Random pinning in a harmonic two-leg ladder: the zero-point energy

Atoms of mass 1 on the infinite two-leg ladder have one displacement x each. A site has 2 leg bonds and 1 rung bond. A bond costs ½K(x_i − x_j)², with K = 4 (leg) and 1 (rung), and each site has a tether 8x². Independently, with probability 3/4, each tether is removed.
Bound the quantum ground-state energy per atom, e, with ħ = 1.

Bounds and ranges, including those in percent, are rounded outwards (lower ends down, upper ends up). Gaps and other percentages come from the printed bounds.

Let ξ = 1 or 0 be the factor on a tether's stiffness, so that ξ_k = ⟨ξᵏ⟩ = 1/4 for every k ≥ 1. With D the force-constant matrix in mass-weighted coordinates, e = ½ tr √D per atom. This is 2.483043 to 2.483044 if every ξ = 1, and 1.388623 to 1.388678 if every ξ = 0. It is jointly concave in the ξ's and, as a trace norm, jointly convex in their square roots. By Jensen's inequality, the uniform crystal with ξ = 1/4 gives e ≤ 1.754, and that with ξ = 1/16 = ⟨√ξ⟩² gives e ≥ 1.498. Raising one ξ lowers D^(−1/2), and with it the slope of e in any other, so e is also concave in the probability. Two pure domains thus give e ≥ 1/4 × 2.483043 + 3/4 × 1.388623 ≥ 1.662.

At most μ₀ = 1 mode per atom can have ω > 0. The moments μ_k = tr Dᵏ per atom are sums over closed walks on the atoms. Staying has the weight (9 + 16ξ)/m, and stepping along a bond −K/m. Using one tether j times brings a factor ξ_j:
μ₁ = 9 + 16ξ₁ = 13
μ₂ = 114 + 288ξ₁ + 256ξ₂ = 250
μ₃ = 1620 + 5472ξ₁ + 6912ξ₂ + 4096ξ₃ = 5740
μ₄ = 24328 + 103680ξ₁ + 158208ξ₂ + 16896ξ₁² + 147456ξ₃ + 65536ξ₄ = 144104

Now 2e sums ω over the modes, and μ_k sums ω²ᵏ. By Hölder's inequality, e ≤ ½√(μ₀μ₁) ≤ 1.8028 and e ≥ ½√(μ₁³/μ₂) ≥ 1.4822. Polynomials that are nonnegative for ω ≥ 0 and have no odd power beyond ω, summed over the modes, do better:
(ω − 3)²(ω − 5)²(ω² + 16ω + 79) = ω⁶ − 83ω⁴ + 3811ω² − 15360ω + 17775 ≥ 0, so 30720e ≤ 17775μ₀ + 3811μ₁ − 83μ₂ + μ₃, or e ≤ 1.7028.
ω(ω − 3)²(ω − 5)²(79ω³ + 1264ω² + 7201ω + 15360) = 79ω⁸ − 5597ω⁶ + 145549ω⁴ − 2066175ω² + 3456000ω ≥ 0, so 6912000e ≥ 2066175μ₁ − 145549μ₂ + 5597μ₃ − 79μ₄, or e ≥ 1.6226.

Such polynomials with n double roots need the moments up to μ_2n, and the best roots are Gauss nodes. The moments are exact, from an expansion in the fluctuations of ξ with the listed number of terms.
n | μ_2n/μ_(2n−1) | terms | e ≥ | e ≤ | gap/upper bound | seconds from n − 1 to n
2 | 25.1 | 15 | 1.625 | 1.698 | 4.3% | 0.002
3 | 27.1 | 39 | 1.6567 | 1.6833 | 1.6% | 0.002
4 | 28.0 | 94 | 1.6678 | 1.6803 | 0.74% | 0.003
5 | 28.4 | 216 | 1.6728 | 1.6789 | 0.36% | 0.004
6 | 28.8 | 479 | 1.6750 | 1.6784 | 0.20% | 0.005
8 | 29.3 | 2183 | 1.67688 | 1.67806 | 0.070% | 0.01
10 | 29.8 | 9334 | 1.67752 | 1.67797 | 0.027% | 0.05
12 | 30.2 | 38311 | 1.677749 | 1.677938 | 0.011% | 0.2
14 | 30.5 | 152895 | 1.677839 | 1.677928 | 0.0053% | 1
16 | 30.7 | 598526 | 1.677879 | 1.677924 | 0.0027% | 6
In all, 1.677879 ≤ e ≤ 1.677924.

The random mixture lies 0.939% to 0.945% above two pure domains. At other probabilities, with n = 15:
probability | μ₁ | μ₂ | e ≥ | e ≤ | excess over domains
0.1 | 23.4 | 603.6 | 2.378715 | 2.378716 | 0.215% to 0.216%
0.25 | 21 | 522 | 2.220772 | 2.220773 | 0.512% to 0.514%
0.5 | 17 | 386 | 1.953031 | 1.953034 | 0.886% to 0.889%
0.9 | 10.6 | 168.4 | 1.50699 | 1.50740 | 0.59% to 0.63%